Lower bounds from smaller clusters, for d π⁺ π⁻ μ⁻

Four point charges move in continuous three-dimensional space, with H = Σ pᵢ²/2mᵢ + Σᵢ<ⱼ qᵢqⱼ/rᵢⱼ and ħ = 1. Particles 1 to 4 are d, π⁺, π⁻, μ⁻, with charges +1, +1, −1, −1 and masses 17.75, 1.321, 1.321, 1 in muon masses, so that energies are in muonic hartree. Only Coulomb forces act, and nothing decays. E is the bottom of the spectrum, at zero total momentum. Labels such as 13 name groups of particles. Bound E by splitting H.

Bounds are rounded outwards (lower ones down, upper ones up), with the hydrogen molecules' inverse masses and each ν in the sums over pairs rounded down. Gaps, and percentages of them, come from the printed numbers.

If H is split into pieces, E is at least the sum of their ground energies. An attraction −g/r with kinetic energy νk²/2, where the momentum k is conjugate to the separation, has the ground energy −g²/(2ν). An isolated pair has ν = 1/mᵢ + 1/mⱼ:
attracting pairs | g | ν | energy alone
13 | 1 | 1/17.75 + 1/1.321 | −0.6147
14 | 1 | 1/17.75 + 1 | −0.4733
23 | 1 | 1/1.321 + 1/1.321 | −0.3303
24 | 1 | 1/1.321 + 1 | −0.2846

Drop the repulsions (12, 34) and divide each particle's kinetic energy equally among its attractions. Rounded down, the pairs get ν₁₃ = 0.4066; ν₁₄ = 0.5281; ν₂₃ = 0.7570; ν₂₄ = 0.8785, so E ≥ −½[1/0.4066 + 1/0.5281 + 1/0.7570 + 1/0.8785] ≥ −3.4062. Better, particle 1 gives 0.53 to 13 and 0.47 to 14; 2 gives 0.66 to 23 and 0.34 to 24; 3 gives 0.81 to 13 and 0.19 to 23; 4 gives 0.62 to 14 and 0.38 to 24. Then ν₁₃ = 0.6430; ν₁₄ = 0.6464; ν₂₃ = 0.6434; ν₂₄ = 0.6373, and E ≥ −½[1/0.6430 + 1/0.6464 + 1/0.6434 + 1/0.6373] ≥ −3.1129.

At zero total momentum p₁ can be eliminated, and any combination Σcₙpₙ with cⱼ − cᵢ = 1 (and c₁ = 0) is conjugate to the separation of i and j. A semidefinite program picks
k₁₃ = 0.308p₂ + p₃ + 0.112p₄, ν₁₃ = 0.681
k₁₄ = 0.257p₂ + 0.079p₃ + p₄, ν₁₄ = 0.81
k₂₃ = −0.647p₂ + 0.353p₃ − 0.128p₄, ν₂₃ = 0.954
k₂₄ = −0.536p₂ − 0.087p₃ + 0.464p₄, ν₂₄ = 1.025
To three decimals, Σνk² is 0.812p₂² + 0.813p₃² + 1.055p₄² + 0.112p₂·p₃ + 0.111p₂·p₄ + 0.112p₃·p₄, and twice the kinetic energy is 0.813p₂² + 0.813p₃² + 1.056p₄² + 0.113p₂·p₃ + 0.113p₂·p₄ + 0.113p₃·p₄. Unrounded, the latter minus the former is positive semidefinite. So E ≥ −½[1/0.681 + 1/0.81 + 1/0.954 + 1/1.025] ≥ −2.3635.

A triple can also keep part of a repulsion. Each takes a positive part of the kinetic form, which fixes its three ν (rounded here, with their shares of the isolated values; the rest of each is spent in triples that lack that pair). Its energy is at least inf (hφ)/φ for its Hamiltonian h and any φ > 0 (Barta). Here log φ is a polynomial of 255 terms in compactified distances, and Bernstein expansions verify the infimum. With optimized shares:
134: potential −0.56/r₁₃ − 0.66/r₁₄ + 0.65/r₃₄, with ν₁₃ = 0.4090 (50%), ν₁₄ = 0.5572 (53%), ν₃₄ = 0.6052 (34%). Its pair 14 alone would have −0.3909, and the triple is above −0.39484.
234: potential −0.31/r₂₃ − 0.43/r₂₄ + 0.35/r₃₄, with ν₂₃ = 0.4627 (31%), ν₂₄ = 0.6587 (37%), ν₃₄ = 0.0372 (2.1%). Its pair 24 alone would have −0.1404, and the triple is above −0.14608.
123: potential −0.44/r₁₃ − 0.69/r₂₃ + 0.6/r₁₂, with ν₁₃ = 0.3958 (49%), ν₂₃ = 0.8344 (55%), ν₁₂ = 0.1265 (16%). Its pair 23 alone would have −0.2853, and the triple is above −0.28701.
124: potential −0.34/r₁₄ − 0.57/r₂₄ + 0.4/r₁₂, with ν₁₄ = 0.4473 (42%), ν₂₄ = 0.8486 (48%), ν₁₂ = 0.0932 (11%). Its pair 24 alone would have −0.1914, and the triple is above −0.19902.
So E ≥ −0.39484 − 0.14608 − 0.28701 − 0.19902 ≥ −1.0270.

Alternatively, keep all six forces. At each distance R of its nuclei, a hydrogen molecule's electrons lie above the clamped curve W(R), which includes 1/R and is bounded below separately. Let −ε(s) be the resulting lower bound on the nuclear motion sk²/2 + W, so that ε(0) = 1.1746. Let 3 and 4 play the molecule's electrons, with an inverse mass of at least a = 0.757, and keep only the relative motion of 1 and 2, whose inverse masses, rounded down, add up to ν = 0.81333. Scaling gives s = ν/a ≥ 1, and E ≥ −ε/a = −1.0118/0.757 ≥ −1.3366. Better, give a share θ of the whole potential to this molecule, with a = 0.757, and the rest to a second, of opposite charges, in which 1 and 2 play the electrons, with inverse mass b = 0.05633. What is left lets the nuclei vibrate with s = (0.81333 − 2b)/a ≥ 0.92 and (1.757 − 2a)/b ≥ 4.3. So E ≥ −1.0118θ²/a − 1.0118(1 − θ)²/b, whose maximum, near θ = 0.931, is at least −1.2441. The value ε = 1.0118 isn't set by the well, but is all that is proved about W beyond R = 170.

From above, 200 correlated Gaussians give E ≤ −0.9074, in ball arithmetic. Relative to that energy:
pieces | E ≥ | gap | seconds
pairs, equal shares | −3.4062 | 275% | –
pairs, tuned shares | −3.1129 | 243% | –
pairs, mixed momenta | −2.3635 | 160% | 0.03
triples | −1.0270 | 13% | 73
one hydrogen molecule | −1.3366 | 47% | –
two hydrogen molecules | −1.2441 | 37% | –
Thus −1.0270 ≤ E ≤ −0.9074, from the row for triples. Triples close 92% of the gap that pairs leave.

The rest is uncertified. The triples' own trial energies add up to −1.0196, so up to about 6.2% of their gap comes from bounding them, and the rest from the splitting. With the repulsions dropped, the best triples would give about −2.28. In the Gaussian state the repulsion is 0.328 (12) and 0.331 (34), or 45% of the pairs' gap of 1.4561. Each triple's mean in that state exceeds its bound. The last column is the loss, relative to |E|, of the best splitting without that triple and its copies.
triple | mean | excess, over all copies | loss without it
134 | −0.35853 | 0.03631 | 25%
234 | −0.11598 | 0.03010 | 13%
123 | −0.25921 | 0.02780 | 27%
124 | −0.17372 | 0.02530 | 18%

The relaxations' optimal ⟨1/r⟩, beside the Gaussian state's:
pairs | coupling | pairs' optimum | triples' optimum | Gaussians
12 | +1 | dropped | 0.36 | 0.328
13 | −1 | 1.47 | 0.95 | 1.11
14 | −1 | 1.23 | 0.68 | 0.452
23 | −1 | 1.05 | 0.53 | 0.370
24 | −1 | 0.976 | 0.54 | 0.540
34 | +1 | dropped | 0.31 | 0.331